Seven neutrons in the 0j15/2 shell with pairing and a quadrupole force: bounds on the lowest I = 3/2 level

Seven neutrons occupy one j = 15/2 orbit, a finite basis of 16 states. In MeV,
H = −2 n₀ − 0.86 n₂ − 0.56 n₄ − 0.17 n₆ + 0.22 n₈ + 0.48 n₁₀ + 0.43 n₁₂ − 0.14 n₁₄,
where n_J counts the pairs of angular momentum J = 0, 2, …, 14. The pair energies are those of a quadrupole–quadrupole attraction, rounded, with a further 1 MeV of attraction for J = 0. Bound E, the lowest of the ten levels with total spin I = 3/2.

Bounds are rounded outwards (lower ones down, upper ones up), and the certificate's collected terms down. Gaps and percentages come from the printed numbers.

⟨H⟩ depends only on the mean n_J ≥ 0, so minimizing it under any conditions that every state obeys bounds E from below. There are 7·6/2 = 21 pairs, so E ≥ 21·(−2) = −42. Written as a sum over pairs, I² fixes X = 6 n₂ + 20 n₄ + 42 n₆ + 72 n₈ + 110 n₁₀ + 156 n₁₂ + 210 n₁₄ at I(I + 1) + 7·5·j(j + 1) = 15/4 + 8925/4 = 2235. These sum rules give −22.21, at n₀ = 145/14 and n₁₄ = 149/14.

The square of the rank-k multipole operator (k = 2, …, 15) can't be negative. Recoupled into pairs, it is G_k = 7 + 2 Σ R_k(J) n_J ≥ 0, with R_k(J) = −16{15/2 15/2 J; 15/2 15/2 k} (a 6j symbol). With v particles unpaired (the seniority), the quasi-spin Casimir gives n₀ = (7 − v)(11 − v)/32. The levels divide into 1 with v = 3, 3 with v = 5 and 6 with v = 7, so n₀ ≤ 1.

Of these 15 inequalities the minimum violates eight. Each step imposes the violated one that raises the bound most. Only the closest runners-up are named, and bounds come from the unrounded minima.
1. G₁₅ ≈ 7 − 2 n₀ − 1.3725 n₂ − 0.5635 n₄ − 0.1342 n₆ − 0.0175 n₈ − 0.0011 n₁₀ − 3×10⁻⁵ n₁₂ − 2×10⁻⁷ n₁₄ is −13.7 there. Imposing G₁₅ ≥ 0 gives E ≥ −8.57, at n₀ ≈ 2.87, n₆ ≈ 9.36 and n₁₄ ≈ 8.77. In its place, G₃ (which was −20) would give −9.43, G₅ (which was −23) would give −10.92 and n₀ ≤ 1 would give −11.74.
2. G₄ = 7 + (529074 n₀ + 297882 n₂ − 57214 n₄ − 233478 n₆ − 82278 n₈ + 179010 n₁₀ + 85722 n₁₂ − 248430 n₁₄)/264537 is −3.8 there. Imposing G₄ ≥ 0 gives E ≥ −7.34, at n₀ ≈ 2.97, n₆ ≈ 7.93, n₁₀ ≈ 2.20 and n₁₄ ≈ 7.91. In its place, n₀ ≤ 1 would give −8.37, G₇ (which was −7.6) would give −8.46 and G₁₃ (which was −5.8) would give −8.48.
3. Imposing n₀ ≤ 1 gives E ≥ −7.17, at n₀ = 1, n₄ ≈ 8.74, n₆ ≈ 0.548, n₁₀ ≈ 2.13 and n₁₄ ≈ 8.59. In its place, G₅ (which was −2.1) would give −7.27.
4. G₃ = 7 − (881790 n₀ + 642694 n₂ + 194470 n₄ − 236642 n₆ − 400722 n₈ − 164970 n₁₀ + 294294 n₁₂ + 248430 n₁₄)/440895 is −2.60 there. Imposing G₃ ≥ 0 gives E ≥ −6.38, at n₀ = 1, n₂ ≈ 1.25, n₄ ≈ 5.68, n₈ ≈ 4.43, n₁₀ ≈ 0.189 and n₁₄ ≈ 8.45. In its place, G₆ (which was −5.2) would give −6.61.
5. G₅ = 7 − (25194 n₀ + 9386 n₂ − 8758 n₄ − 7462 n₆ + 6738 n₈ + 4914 n₁₀ − 9438 n₁₂ + 11154 n₁₄)/12597 is −1.91 there. Imposing G₅ ≥ 0 gives E ≥ −6.16, at n₀ = 1, n₂ ≈ 0.440, n₄ ≈ 6.93, n₈ ≈ 3.22, n₁₀ ≈ 1.14 and n₁₄ ≈ 8.27.
6. G₆ = 7 + (125970 n₀ + 21242 n₂ − 55590 n₄ + 4802 n₆ + 39882 n₈ − 36270 n₁₀ + 16354 n₁₂ − 38870 n₁₄)/62985 is −0.69 there. Imposing G₆ ≥ 0 gives E ≥ −6.14, at n₀ = 1, n₂ ≈ 0.885, n₄ ≈ 5.69, n₆ ≈ 1.40, n₈ ≈ 2.38, n₁₀ ≈ 1.40 and n₁₄ ≈ 8.24. In its place, G₁₁ (which was −1.2) would give −6.15.
Now all 15 hold, and G₁₅ is no longer tight. For a certificate, subtract the conditions with rounded multipliers, collect terms, and give all 21 pairs the lowest coefficient:
H ≥ H − 0.3575 G₄ − 0.9998 (1 − n₀) − 0.5114 G₃ − 0.1574 G₅ − 0.03203 G₆ − 0.005165 (X − 2235)
≥ 3.1356 − 0.4417 n₀ − 0.4417 n₂ − 0.4416 n₄ − 0.4416 n₆ − 0.4416 n₈ − 0.4416 n₁₀ − 0.2765 n₁₂ − 0.4417 n₁₄
≥ 3.1356 − 21·0.4417 ≥ −6.15. The unrounded certificate, which isn't printed, proves the stronger −6.14.
Leaving out one group at a time, the linear program falls to −11.68 without the odd-rank G_k, to −7.43 without the even-rank G_k and to −7.23 without seniority.

Trial states in this sector bound E from above. The one of seniority 3, with n_J ≈ 1.00, 0.73, 1.13, 3.29, 3.23, 4.46, 2.94, 4.23, gives E ≤ −0.29. One of greatest G₂, with n_J ≈ 0.14, 1.85, 1.87, 4.13, 2.32, 2.22, 3.28, 5.19, gives E ≤ −1.35. The best I = 3/2 vector in 464 determinants (0.1 s), with n_J ≈ 0.28, 1.56, 1.95, 4.12, 2.30, 2.57, 2.96, 5.26, gives E ≤ −1.41. The best vector's excess of 4.74 MeV over −6.15 comes from the certificate's terms (multiplier times value in the unrounded state), led by 0.5114·3.64 for G₃ (39%), 0.3575·2.30 for G₄ (17%), 0.9998·0.723 for (1 − n₀) (15%), 0.1574·4.41 for G₅ (15%) and 0.1652·2.96 for n₁₂ (10%).

For O of the form a†a†a† (T1) or a†a†a (T2), the three-body terms of O†O + OO† ≥ 0 cancel, which leaves 40 matrix conditions on the n_J, of size ≤ 8. Step 6 violates 24, above all T2 at rank 9/2. That one implies 18 n₀ + 13 n₂ + 17 n₄ + 37 n₆ + 19 n₈ + 2 n₁₀ + 107 n₁₂ − 75 n₁₄ ≥ 0, where step 6 has −392, and this cut alone gives −5.26. With all 40, a minimum (uncertified) has n_J ≈ 1.00, 1.33, 3.04, 2.91, 2.11, 2.04, 2.45, 6.13.
conditions | E ≥ | gap | time
sum rules | −22.21 | 791% | <1 ms
linear program | −6.14 | 180% | 3 ms
+ T1 | −4.02 | 99% | 30 ms
+ T2 | −3.71 | 87% | 80 ms
Gaps to the upper bound are shares of the 2.63 MeV of binding below 1.22, the mean energy of all states. So −3.71 ≤ E ≤ −1.41 MeV, with the lower bound from the T2 row, whose own certificate isn't printed.

Adding ⟨H⟩ ≤ −1.41 and extremizing each n_J encloses its mean in the true lowest state.
J | linear program | + T1, T2
0 | 0.00 to 1.00 | 0.00 to 1.00
2 | 0.00 to 4.69 | 0.07 to 3.41
4 | 0.00 to 7.50 | 0.42 to 4.79
6 | 0.00 to 7.85 | 0.85 to 5.49
8 | 0.00 to 8.61 | 0.44 to 6.49
10 | 0.00 to 8.11 | 0.99 to 5.85
12 | 0.00 to 7.69 | 1.45 to 5.68
14 | 3.25 to 8.25 | 3.84 to 6.14